Temple and Schur bounds for Fe₄ as a butterfly

Sites 1, 2 are Fe²⁺ (s = 2); sites 3, 4 are Fe³⁺ (s = 5/2). H = Σ J Sᵢ·Sⱼ over 5 bonds (model values, cm⁻¹):
J = 7 on 1–3
J = 6 on 1–4
J = 5 on 2–3, 2–4
J = −2 on 1–2
Bound E(S), the lowest energy of total spin S, and find the ground state's spin.

Bounds are rounded outwards (lower ones down, upper ones up), and the squared elements w and the terms of Schur's sum are rounded up. Errors and differences come from the printed numbers.

With S(…) summing spins, H is H₀ = −2 S₁·S₂ + 5 S(1,2)·S(3,4) plus V = 2 S₁·S₃ + S₁·S₄. If S(1,2) and S(3,4) have spins a and b, H₀ has Kambe's levels ε = −3.5 a(a+1) − 2.5 b(b+1) + 2.5 S(S+1) + 12. Piece by piece,
  S₁·S(3,4) ≥ −2×(5 + 1) = −12
  S₁·S₃ ≥ −2×(5/2 + 1) = −7
Pairs in several pieces get their full J: 2×1 = 2 on 1–3. So V ≥ −12 − 7 = −19.

By Weyl, a sector's nth level is at least its nth ε − 19; ρ is this bound for n = 2. Its first Kambe state has ⟨H⟩ = η ≥ E, where each bond of V adds J × projection factors × the dot product of the groups it joins. V's squared elements w to other states follow from 6j symbols, and only nonzero ones are listed. Temple gives E ≥ η − Σw/(ρ − η) if η < ρ. The Schur complement gives E ≥ L if L < ρ and Σ w/(ε − 19 − L) ≤ η − L.

S = 1, 13 multiplets: (a, b) = (4, 5) at ε = −128, (4, 4) at −103, (4, 3) at −83, (3, 4) at −75, …
  η = −128 + 2×(1/2)×(1/2)×(−24) + 1×(1/2)×(1/2)×(−24) = −146, and ρ = −122.
  To (4, 4) at −103: w = (2 − 1)²×11/36 < 0.3056
  To (3, 4) at −75: w = (2 − 1)²×55/36 < 1.528
  Temple: E ≥ −146 − 1.8336/24 ≥ −146.0764.
  Schur: L = −146.0421 works, as 0.3056/24.0421 + 1.528/52.0421 ≤ 0.01272 + 0.02937 = 0.04209 ≤ 0.0421.

S = 2, 18 multiplets: (a, b) = (4, 5) at ε = −118, (4, 4) at −93, (3, 5) at −90, (4, 3) at −73, …
  η = −118 + 2×(1/2)×(1/2)×(−22) + 1×(1/2)×(1/2)×(−22) = −134.5, and ρ = −112.
  To (4, 4) at −93: w = (2 − 1)²×7/8 = 0.875
  To (3, 5) at −90: w = (2 + 1)²×3/4 = 6.75
  To (3, 4) at −65: w = (2 − 1)²×11/8 = 1.375
  Temple: E ≥ −134.5 − 9/22.5 ≥ −134.9000.
  Schur: L = −134.8268 works, as 0.875/22.8268 + 6.75/25.8268 + 1.375/50.8268 ≤ 0.03834 + 0.26136 + 0.02706 = 0.32676 ≤ 0.3268.

Diagonalization certifies −146.034940 ≤ E(1) ≤ −146.034939. Errors from that upper end, relative to η − E ≈ −146 + 146.034939 = 0.034939, with Schur and Ritz keeping the lowest Kambe states exactly:
  Weyl: ≥ −147 (2762%)
  Temple: ≥ −146.0764 (119%)
  1 state: ≥ −146.0421 (20%), ≤ −146 (100%)
  2 states: ≥ −146.0386 (10%), ≤ −146.0106 (70%)
  3 states: ≥ −146.0386 (10%), ≤ −146.0106 (70%)
  5 states: ≥ −146.034943 (0.011%), ≤ −146.034922 (0.049%)
Second-order perturbation theory, −146 − 0.3056/25 − 1.528/53 ≈ −146.0411, is too low by 18% of η − E.

For other spins Weyl gives E(0) ≥ −127 from (4, 4), E(3) ≥ −122 from (4, 5), E(4) ≥ −102 from (4, 5), and no less for the rest. So S = 1 is lowest, by between −134.8268 + 146.034939 = 11.208139 and −134.5 + 146.03494 = 11.53494 cm⁻¹.